A nonomino in the magnetic field B = 2.5

· ■ ■ ■ ·
■ ■ ■ ■ ■
■ · · · ·

These unit squares have the origin at the picture's lower left corner. Bound the lowest eigenvalue λ₁ of the continuum (−i∇ − A)², with curl A = B and hard walls.

Bounds, including that on |A|, are rounded outwards (lower ones down, upper ones up). Percentages come from the printed bounds.

The flux is 2.5×9/2π = 3.58 quanta. Take A = B(0.1x − 0.7y + 1, 0.3x − 0.1y − 0.6).

hull corner | A/B | squared
(4, 3) | (−0.7, 0.3) | 0.58
(1, 3) | (−1, −0.6) | 1.36
(0, 2) | (−0.4, −0.8) | 0.8
(0, 0) | (1, −0.6) | 1.36
(1, 0) | (1.1, −0.3) | 1.3
(5, 1) | (0.8, 0.8) | 1.28
(5, 2) | (0.1, 0.7) | 0.5

So |A| ≤ 1.17B, and by the triangle inequality no √λₙ moves faster than 1.17 per unit of B. If the bound so carried for level n exceeds Ritz value n − 1, Lehmann–Goerisch restores tight lower bounds below n. Each step thus spends at least one level. At B = 0, where Lehmann–Goerisch starts the chain from Liu's bound on a higher level, 3.4342 ≤ λ₁ ≤ 3.4344. Each row carries one bound to the next field, checks it against the Ritz value below it, and encloses λ₁ there.

at the old B | new B | carried bound | Ritz | λ₁
λ₃₀ ≥ 52.43 | 0.02 | (√52.43 − 0.0234)² ≥ 52.09 | λ₂₉ ≤ 49.44 | 3.434 to 3.435
λ₂₇ ≥ 48.57 | 0.04 | (√48.57 − 0.0234)² ≥ 48.24 | λ₂₆ ≤ 46.85 | 3.434 to 3.435
λ₂₆ ≥ 46.15 | 0.06 | (√46.15 − 0.0234)² ≥ 45.83 | λ₂₅ ≤ 45.24 | 3.434 to 3.435
λ₂₃ ≥ 42.84 | 0.08 | (√42.84 − 0.0234)² ≥ 42.53 | λ₂₂ ≤ 42.07 | 3.434 to 3.435
λ₂₁ ≥ 40.22 | 0.1 | (√40.22 − 0.0234)² ≥ 39.92 | λ₂₀ ≤ 39.25 | 3.435 to 3.436
λ₂₀ ≥ 38.88 | 0.12 | (√38.88 − 0.0234)² ≥ 38.58 | λ₁₉ ≤ 37.66 | 3.435 to 3.436
λ₁₉ ≥ 37.30 | 0.36 | (√37.30 − 0.2808)² ≥ 33.94 | λ₁₈ ≤ 33.46 | 3.446 to 3.447
λ₁₇ ≥ 32.76 | 0.46 | (√32.76 − 0.117)² ≥ 31.43 | λ₁₆ ≤ 31.05 | 3.453 to 3.454
λ₁₅ ≥ 30.31 | 0.72 | (√30.31 − 0.3042)² ≥ 27.05 | λ₁₄ ≤ 26.74 | 3.481 to 3.482
λ₁₄ ≥ 26.55 | 0.74 | (√26.55 − 0.0234)² ≥ 26.30 | λ₁₃ ≤ 25.93 | 3.484 to 3.485
λ₁₃ ≥ 25.78 | 0.82 | (√25.78 − 0.0936)² ≥ 24.83 | λ₁₂ ≤ 24.50 | 3.495 to 3.496
λ₁₂ ≥ 24.38 | 0.88 | (√24.38 − 0.0702)² ≥ 23.69 | λ₁₁ ≤ 23.45 | 3.505 to 3.506
λ₁₁ ≥ 23.27 | 1.08 | (√23.27 − 0.234)² ≥ 21.06 | λ₁₀ ≤ 20.77 | 3.540 to 3.541
λ₁₀ ≥ 20.73 | 1.28 | (√20.73 − 0.234)² ≥ 18.65 | λ₉ ≤ 18.57 | 3.583 to 3.584
λ₉ ≥ 18.50 | 1.48 | (√18.50 − 0.234)² ≥ 16.54 | λ₈ ≤ 16.34 | 3.633 to 3.634
λ₈ ≥ 16.28 | 1.54 | (√16.28 − 0.0702)² ≥ 15.71 | λ₇ ≤ 15.65 | 3.649 to 3.650
λ₇ ≥ 15.56 | 1.78 | (√15.56 − 0.2808)² ≥ 13.42 | λ₆ ≤ 13.21 | 3.721 to 3.722
λ₆ ≥ 13.16 | 1.92 | (√13.16 − 0.1638)² ≥ 11.99 | λ₅ ≤ 11.93 | 3.767 to 3.768
λ₅ ≥ 11.90 | 2.06 | (√11.90 − 0.1638)² ≥ 10.79 | λ₄ ≤ 10.61 | 3.817 to 3.818
λ₄ ≥ 10.53 | 2.24 | (√10.53 − 0.2106)² ≥ 9.207 | λ₃ ≤ 8.938 | 3.885 to 3.886
λ₃ ≥ 8.889 | 2.5 | (√8.889 − 0.3042)² ≥ 7.167 | λ₂ ≤ 6.116 | 3.99357 to 3.99383

After 21 steps with 1281 quintic functions (19 s), 3.99357 ≤ λ₁ ≤ 3.99383, a width of 0.046% of the magnetic shift, which is about 3.99383 − 3.4342 = 0.55963. Also 6.112 ≤ λ₂ ≤ 6.116. The Landau bound λ₁ ≥ B reaches 63% of λ₁, and the diamagnetic bound, which is the field-free 3.4342, reaches 86%. Uncertified, the field-free state has the position covariance C ≈ [0.351, 0.002; 0.002, 0.132], so its shift B² det C/tr C ≈ 0.599 in the best linear gauge is 1.07 times the true one.